Ground-state bootstrap of three coupled Kerr oscillators with two-photon driving

Bosonic modes a, b and c have, with no cut-off on the number of quanta,
  H = a†²a² + 2a†a − 2(a†² + a²) + b†²b² + 2b†b − 2(b†² + b²) + c†²c² + 2c†c − 2(c†² + c²) + (a†b + b†a) + (b†c + c†b).
Bound its lowest eigenvalue E₀ on both sides.

Bounds, including derived ones, are rounded outwards (lower ones down, upper ones up). Widths and growth factors come from the printed numbers.

Means are taken in a ground state, averaged over (a, b, c) → (−a, −b, −c), (a, c) → (c, a) and complex conjugation, so they are real. The equations of motion are
  [a, H] = 2a†a² − 4a† + 2a + b
  [b, H] = 2b†b² + a − 4b† + 2b + c
  [c, H] = 2c†c² + b − 4c† + 2c
Stationarity, ⟨[O, H]⟩ = 0, gives
  O = a²: 4⟨a†a³⟩ + 6⟨a²⟩ − 8⟨a†a⟩ + 2⟨ab⟩ − 4 = 0
  O = a†b: −2⟨a†b†a²⟩ + 2⟨b†²ab⟩ + ⟨a†a⟩ + ⟨c†a⟩ − ⟨b†b⟩ = 0
  O = ab: 2⟨a†a²b⟩ + 2⟨b†ab²⟩ + ⟨a²⟩ + 4⟨ab⟩ − 8⟨b†a⟩ + ⟨ac⟩ + ⟨b²⟩ = 0
  O = b²: 4⟨b†b³⟩ + 2⟨ab⟩ + 6⟨b²⟩ − 8⟨b†b⟩ + 2⟨bc⟩ − 4 = 0
  O = c²: 4⟨c†c³⟩ + 2⟨bc⟩ + 6⟨c²⟩ − 8⟨c†c⟩ − 4 = 0
No operator lowers the ground energy, so ⟨O†[H, O]⟩ ≥ 0:
  O = a: −2⟨a†²a²⟩ + 4⟨a²⟩ − 2⟨a†a⟩ − ⟨b†a⟩ ≥ 0
  O = a†: 2⟨a†²a²⟩ − 4⟨a²⟩ + 6⟨a†a⟩ + ⟨b†a⟩ + 2 ≥ 0
  O = b: −2⟨b†²b²⟩ − ⟨b†a⟩ + 4⟨b²⟩ − 2⟨b†b⟩ − ⟨c†b⟩ ≥ 0
  O = b†: 2⟨b†²b²⟩ + ⟨b†a⟩ − 4⟨b²⟩ + 6⟨b†b⟩ + ⟨c†b⟩ + 2 ≥ 0
  O = a†a: 8⟨a²⟩ − ⟨b†a⟩ ≥ 0
  O = a†b: 2⟨a†²b†a²b⟩ − 2⟨a†b†²ab²⟩ − ⟨a†b†a²⟩ − 4⟨b†a²b⟩ + 4⟨a†ab²⟩ + 4⟨a†b†ab⟩ − ⟨a†c†ab⟩ + ⟨b†²ab⟩ − 2⟨b†²b²⟩ − ⟨b†a⟩ + 4⟨b²⟩ − ⟨c†b⟩ ≥ 0

By themselves, squares O†O with O above degree 2 add nothing, since their leading terms can't cancel. They count in the rows that impose both ⟨O†O⟩ ≥ 0 and ⟨O†[H, O]⟩ ≥ 0. The table has the least and greatest ⟨H⟩ that the constraints allow, for all O up to a degree, from exactly checked semidefinite duals. The width between them is relative to 0.0696, the best upper bound's gain over the best coherent state, whose energy is about −8.4494.

constraints | free moments | lower | upper | width | seconds
squares only | 46 | −8.8621 | none | — | 0.1
both, degree 2 | 81 | −8.8467 | −3.9224 | 71 | 0.3
both, degree 3 | 272 | −8.5235 | −8.4452 | 1.1 | 12

A trial state with 18 oscillator states a mode gives E₀ ≤ −8.5190. With constraints left out at degree 3, each bound's distance from the opposite end of the best interval, [−8.5235, −8.5190], grows by the factor in brackets:

restriction | lower | upper
O above degree 2 only annihilates | −8.6583 (×31) | −6.1636 (×30)
O above degree 2 has at most one creation operator | −8.5346 (×3.5) | −8.0274 (×6.3)
no O above degree 2 mixes modes | −8.5585 (×8.8) | −6.5807 (×25)
⟨O†[H, O]⟩ ≥ 0 only to degree 2, stationarity kept | −8.5235 (×1.0) | −8.1958 (×4.2)
⟨O†O⟩ only to degree 2 | −8.5547 (×7.9) | −6.8939 (×21)

With ⟨H⟩ at most the trial state's energy, the constraints bound other means, beside uncertified values.

mean of | certified at degree 3 | an optimum with squares only
a†a | [1.467, 1.483] | 1.33
b†b | [1.850, 1.871] | 1.65
a†²a² | [2.413, 2.432] | 2.48
a†² + a² | [3.092, 3.107] | 3.15
a†b + b†a | [−3.322, −3.284] | −2.92
a†b† + ab | [−3.335, −3.310] | −3.20
a†b†ab | [2.766, 2.798] | 2.86

The best coherent state, rounded to a = −1.2, b = 1.4 and c = −1.2, gives E₀ ≤ −8.4112. The ratio ⟨a†²a²⟩/⟨a†a⟩² is in [1.097, 1.131], so the quanta are bunched. The variance of i(a† − a) is in [0.827, 0.874], below the vacuum's 1.